Borromean windows of ABCD and its parts, in barrier-ringed wells

Particles move in the three-dimensional continuum at zero total momentum, with H = Σkᵢpᵢ² + gΣxᵢⱼ v(rᵢⱼ), p = −i∇ and v(r) = −exp(−r²) + 0.05 exp(−(r/4)²). Here k = ħ²/2m is 1 for A, 1/5 for B, 1/4 for C and 1/4 for D, and x is 1 for AB, 0.89 for AC, 0.73 for AD, 0 for BC, 0.3 for BD and 0.42 for CD. For ABC, ABD, ACD, BCD and ABCD, numbered as written, bound the critical g above which H has negative spectrum. Which can be bound while none of their parts is?

Bounds are rounded outwards (lower ones down, upper ones up), which can only narrow a proved window. The table's ratios come from the printed bounds, and are also rounded outwards.

Counting nodes at zero energy shows that p² + gv first binds at g₀ ∈ [3.8762, 3.8763]. So a pair binds at g₀(kᵢ + kⱼ)/x, which is in [4.651, 4.652] for AB, [5.444, 5.445] for AC, [6.637, 6.638] for AD, [5.814, 5.815] for BD and [4.614, 4.615] for CD.
If the kinetic energy T is at least Σaᵢⱼpᵢⱼ², with each pᵢⱼ conjugate to rᵢⱼ, then H ≥ 0 for g ≤ g₀ min(a/x). The naive shares (kᵢ + kⱼ)/(number of bodies − 1) drop each pair's overall motion, and Hall and Post's (kᵢ + kⱼ)(mᵢ + mⱼ)/Σm do not. Better still, take a simplex with squared edges Dᵢⱼ, put (Dⱼₗ − Dᵢₗ)/2Dᵢⱼ of each spectator's pₗ into pᵢⱼ, match T whenever pᵢ = −pⱼ and the rest vanish, and tune D until a is nearly proportional to x. Shares and their equations are exact rationals, used unrounded, and decimals of a/x are rounded down. In the other direction, a trial state has negative energy above g = ⟨T⟩/⟨−Σxv⟩.

ABC. For AB and AC, the naive a/x = (3/5, 0.7022) gives 2.325, and Hall and Post's (18/25, 0.7022) gives 2.721. Edges D₁₂ = 24, D₁₃ = 31 and D₂₃ = 27 give p₁₂ = (p₁ − p₂)/2 − (1/12)p₃, p₁₃ = (p₁ − p₃)/2 + (3/62)p₂ and p₂₃ = (p₂ − p₃)/2 + (7/54)p₁. Matching needs
a₁₂ + 0.2040 a₁₃ + 0.1372 a₂₃ ≈ 1.2
0.3403 a₁₂ + a₁₃ + 0.3964 a₂₃ ≈ 1.25
0.1736 a₁₂ + 0.3007 a₁₃ + a₂₃ ≈ 0.45
so T ≈ 1.015 p₁₂² + 0.9037 p₁₃² + 0.001942 p₂₃². Now a/x ≥ (1.015, 1.015), and nothing binds up to 3.934.

ABD. For AB, AD and BD, the naive a/x = (3/5, 0.8561, 3/4) gives 2.325, and Hall and Post's (18/25, 0.8561, 27/20) gives 2.790. Edges D₁₂ = 43, D₁₃ = 51 and D₂₃ = 32 give p₁₂ = (p₁ − p₂)/2 − (19/86)p₃, p₁₃ = (p₁ − p₃)/2 − (11/102)p₂ and p₂₃ = (p₂ − p₃)/2 + (1/8)p₁. Matching needs
a₁₂ + 0.3695 a₁₃ + (9/64) a₂₃ ≈ 1.2
0.5197 a₁₂ + a₁₃ + (25/64) a₂₃ ≈ 1.25
0.0779 a₁₂ + 0.1538 a₁₃ + a₂₃ ≈ 0.45
so T ≈ 0.9149 p₁₂² + 0.6666 p₁₃² + 0.2762 p₂₃². Now a/x ≥ (0.9148, 0.9131, 0.9207), and nothing binds up to 3.539.

ACD. For AC, AD and CD, the naive a/x = (0.7022, 0.8561, 25/42) gives 2.307, and Hall and Post's (0.7802, 0.9512, 1.058) gives 3.024. Edges D₁₂ = 43, D₁₃ = 45 and D₂₃ = 24 give p₁₂ = (p₁ − p₂)/2 − (21/86)p₃, p₁₃ = (p₁ − p₃)/2 − (19/90)p₂ and p₂₃ = (p₂ − p₃)/2 + (1/24)p₁. Matching needs
a₁₂ + 0.5057 a₁₃ + 0.2101 a₂₃ ≈ 1.25
0.5538 a₁₂ + a₁₃ + 0.2934 a₂₃ ≈ 1.25
0.0654 a₁₂ + 0.0835 a₁₃ + a₂₃ ≈ 0.5
so T ≈ 0.8249 p₁₂² + 0.6789 p₁₃² + 0.3894 p₂₃². Now a/x ≥ (0.9268, 0.9300, 0.9270), and nothing binds up to 3.592.

BCD. For BD and CD, the naive a/x = (3/4, 25/42) gives 2.307, and Hall and Post's (27/26, 0.7326) gives 2.839. Edges D₁₂ = 68, D₁₃ = 66 and D₂₃ = 15 give p₁₂ = (p₁ − p₂)/2 − (3/8)p₃, p₁₃ = (p₁ − p₃)/2 − (53/132)p₂ and p₂₃ = (p₂ − p₃)/2 − (1/15)p₁. Matching needs
a₁₂ + 0.8127 a₁₃ + 0.3211 a₂₃ ≈ 0.45
(49/64) a₁₂ + a₁₃ + 0.1878 a₂₃ ≈ 0.45
(1/64) a₁₂ + 0.0097 a₁₃ + a₂₃ ≈ 0.5
so T ≈ 0.001609 p₁₂² + 0.3555 p₁₃² + 0.4965 p₂₃². Now a/x ≥ (1.185, 1.182), and nothing binds up to 4.581.

ABCD. For AB, AC, AD, BD and CD, the naive a/x = (2/5, 0.4681, 0.5707, 1/2, 0.3968) gives 1.538, and Hall and Post's (18/35, 0.5016, 0.6115, 27/28, 0.6802) gives 1.944. Edges D₁₂ = 95, D₁₃ = 103, D₁₄ = 99, D₂₃ = 85, D₂₄ = 71 and D₃₄ = 71 give p₁₂ = (p₁ − p₂)/2 − (9/95)p₃ − (14/95)p₄, p₁₃ = (p₁ − p₃)/2 − (5/103)p₂ − (14/103)p₄, p₁₄ = (p₁ − p₄)/2 − (4/33)p₂ − (16/99)p₃, p₂₃ = (p₂ − p₃)/2 + (4/85)p₁, p₂₄ = (p₂ − p₄)/2 + (2/71)p₁ − (7/71)p₃ and p₃₄ = (p₃ − p₄)/2 − (2/71)p₁ − (7/71)p₂. Matching needs
a₁₂ + 0.3009 a₁₃ + 0.3859 a₁₄ + 0.2052 a₂₃ + 0.2226 a₂₄ + 0.0050 a₃₄ ≈ 1.2
0.3537 a₁₂ + a₁₃ + 0.4377 a₁₄ + 0.2993 a₂₃ + 0.0161 a₂₄ + 0.2790 a₃₄ ≈ 1.25
0.4191 a₁₂ + 0.4044 a₁₃ + a₁₄ + 0.0022 a₂₃ + 0.2790 a₂₄ + 0.2226 a₃₄ ≈ 1.25
0.1642 a₁₂ + 0.2038 a₁₃ + 0.0016 a₁₄ + a₂₃ + 0.3583 a₂₄ + 0.3583 a₃₄ ≈ 0.45
0.1243 a₁₂ + 0.0076 a₁₃ + 0.1435 a₁₄ + (1/4) a₂₃ + a₂₄ + 0.1611 a₃₄ ≈ 0.45
0.0028 a₁₂ + 0.1326 a₁₃ + 0.1145 a₁₄ + (1/4) a₂₃ + 0.1611 a₂₄ + a₃₄ ≈ 0.5
so T ≈ 0.7411 p₁₂² + 0.6607 p₁₃² + 0.5399 p₁₄² + 0.0002554 p₂₃² + 0.2249 p₂₄² + 0.3122 p₃₄². Now a/x ≥ (0.7411, 0.7423, 0.7396, 0.7498, 0.7434), and nothing binds up to 2.866.

Sums of correlated Gaussians (their number and time in brackets) give upper bounds. A cluster also has negative spectrum once any part of it does, which gives the better upper bound 4.615 for BCD (from CD). The last column is the critical g relative to the g at which one of the cluster's pairs first binds, so it is at most 1.
cluster | critical g ≥ | ≤, small basis | ≤, large basis | ratio
ABC | 3.934 | 4.275 (8, 0.2 s) | 4.269 (32, 1.0 s) | [0.845, 0.918]
ABD | 3.539 | 3.913 (8, 0.2 s) | 3.902 (32, 1.1 s) | [0.760, 0.839]
ACD | 3.592 | 3.984 (8, 0.2 s) | 3.975 (32, 1.2 s) | [0.778, 0.862]
BCD | 4.581 | 4.622 (8, 0.2 s) | 4.616 (32, 1.3 s) | [0.992, 1.000]
ABCD | 2.866 | 3.257 (10, 0.2 s) | 3.246 (48, 4.1 s) | [0.621, 0.704]
ABC is bound with no bound part for 4.269 < g ≤ 4.651. ABD is bound with no bound part for 3.902 < g ≤ 4.651. ACD is bound with no bound part for 3.975 < g ≤ 4.614. For BCD no window below the pair's 4.614 is proved. ABCD is bound with no bound part for 3.246 < g ≤ 3.539.